A donor in an oblate valley

The masses along x, y and z are 1, 1 and 0.5. In effective atomic units H = ½p_x² + ½p_y² + p_z² − 1/r. Enclose E, the second level with L_z = m = 1 and even parity under z → −z, in the 3D continuum.

Bounds are rounded outwards (lower ones down, upper ones up). Gaps and percentages come from the printed numbers.

Lowering every inverse mass to 1 leaves a Coulomb level with n = 3, so E ≥ −1/(2·1·3²) ≥ −0.05556.

To prove E ≥ ε, show that H − ε has at most one negative eigenvalue. For a share t of the kinetic energy, write H − ε = [t(p² + λ²)/2 − 1/r] + W. The bracket is diagonal in the Sturmians, which are Coulomb functions with the common exponent λ and ⟨1/r⟩ = 1. Its entries are tλn − 1, with n = radial nodes + ℓ + 1, so only the first few are negative. W is a sum of squares ‖Xψ‖². Projecting each Xψ on a few Sturmians can only lower it, and leaves a finite matrix (Bazley–Fox).

Take t = 1, λ = 0.32 and ε = −0.05121, so that W = 0.5p_z² + 0.00001. Drop the last term, which is positive. Let c₁ to c₁₂ be ψ's coefficients on (nℓ) = 2p, 3p, 4p, 4f, 5p, 5f, 6p, 6f, 6h, 7p, 7f, 7h. The bracket is nonnegative on all others, and on these it gives
  −0.36c₁² − 0.04c₂² + 0.28c₃² + 0.28c₄² + 0.6c₅² + 0.6c₆² + 0.92c₇² + 0.92c₈² + 0.92c₉² + 1.24c₁₀² + 1.24c₁₁² + 1.24c₁₂².
Projected on n ≤ 6, the term in p_z² adds
  0.06349(c₁ + (12/25)c₂ − (2√10/125)c₃ − 1.487c₄ − (√5/25)c₅ − (3√30/25)c₆ − (3√35/125)c₇ − 0.3718c₈ − (√14/50)c₁₀ − (3√2/25)c₁₁)²
  + 0.07680(c₂ + (7√10/40)c₃ + (√15/30)c₄ − (√5/12)c₅ − (√30/4)c₆ − (√35/20)c₇ − (√15/5)c₈ − (√14/24)c₁₀ − (√2/4)c₁₁)²
  + 0.08400(c₃ + (2√6/21)c₄ + (√2/3)c₅ + (2√3/21)c₆ − (√14/7)c₇ − (4√6/7)c₈ − (√35/21)c₁₀ − (2√5/7)c₁₁)²
  + 0.1496(c₄ + (5√2/24)c₆ − (1/6)c₈ − (√14/3)c₉ − (√30/72)c₁₁ − (√42/18)c₁₂)²
  + 0.07467(c₅ + (√6/7)c₆ − (√70/14)c₁₀ − (3√10/7)c₁₁)²
  + 0.1429(c₆ − (√15/15)c₁₁ − (4√21/15)c₁₂)².
The sum has the diagonal −0.297, 0.0514, 0.388, 0.576, 0.697, 0.939, 0.952, 1.14, 1.15, 1.28, 1.43, 1.47. Eliminating c₁₂ down to c₁ gives the pivots 1.47, 1.43, 1.27, 1.15, 1.13, 0.945, 0.906, 0.680, 0.536, 0.360, 0.026, −0.328. With only one negative pivot, E ≥ −0.05121.

Now every square is projected on n ≤ N + 1 and ℓ ≤ max ℓ + 1. The upper bound is Rayleigh–Ritz's on n ≤ N, with its own λ, and both are checked in interval arithmetic.
N | max ℓ | functions | λ | t | lower | upper | gap/binding | seconds, given λ
3 | 2 | 2 | 0.3 | 0.99997 | −0.0507 | −0.0457 | 0.10 | 0.07
4 | 3 | 4 | 0.3 | 0.99997 | −0.0494 | −0.0466 | 0.058 | 0.07
6 | 5 | 9 | 0.3 | 0.99997 | −0.04842 | −0.04801 | 0.0085 | 0.07
8 | 7 | 16 | 0.5 | 0.38 | −0.048206 | −0.048132 | 0.0015 | 0.08
11 | 10 | 30 | 0.6 | 0.26 | −0.0481510 | −0.04814465 | 1.3e-4 | 0.08
15 | 11 | 54 | 0.6 | 0.26 | −0.0481465 | −0.04814520 | 2.7e-5 | 0.09
21 | 13 | 98 | 0.8 | 0.15 | −0.048145350 | −0.048145265 | 1.8e-6 | 0.07
29 | 16 | 168 | 1 | 0.096 | −0.0481452803 | −0.0481452727 | 1.6e-7 | 0.1
The binding energy obeys 0.0481452727 ≤ −E ≤ 0.0481452803, and relative gaps use its lower end. The earlier lower bounds fall short of the best upper one by 15% (heaviest mass) and 6.4% (the worked projection).

At N = 15 and ε = −0.0481465, W = 0.37(p_x² + p_y²) + 0.87p_z² + 0.0013465. Without the term in p_x² + p_y², the bound is −0.136; without p_z², the bound is −0.075.

Keeping only the lowest angular momenta, at N = 15 and the same λ, with t searched afresh:
max ℓ | its weight in ψ at N = 29 (uncertified) | lower | upper
1 | 0.9814 | −0.0522 | −0.0462
3 | 0.0180 | −0.04827 | −0.048049
5 | 5.8e-4 | −0.0481500 | −0.0481414
7 | 1.9e-5 | −0.0481466 | −0.04814507
9 | 5.5e-7 | −0.0481465 | −0.04814519

The best Ritz function's moments (uncertified) are ⟨1/r⟩ ≈ 0.0963, ⟨x² + y²⟩ ≈ 182, ⟨z²⟩ ≈ 56.4, ⟨p_x² + p_y²⟩ ≈ 0.0755 and ⟨p_z²⟩ ≈ 0.0104.

Other levels, bounded the same way:
sector | level | lower | upper | level − E ≥ | ≤
m = 0, even in z | 1 | −0.390903 | −0.390879 | −0.342758 | −0.342733
m = 0, odd in z | 1 | −0.080815 | −0.080808 | −0.032670 | −0.032662
m = 1, odd in z | 1 | −0.040325 | −0.040323 | 0.007820 | 0.007823
m = 1, even in z | 1 | −0.107280 | −0.107279 | −0.059135 | −0.059133

Varying the mass along z:
mass along z | binding at least | at most
0.15 | 0.035940 | 0.035941
0.35 | 0.044462 | 0.044465
0.5 | 0.048145 | 0.048146
0.7 | 0.051684 | 0.051685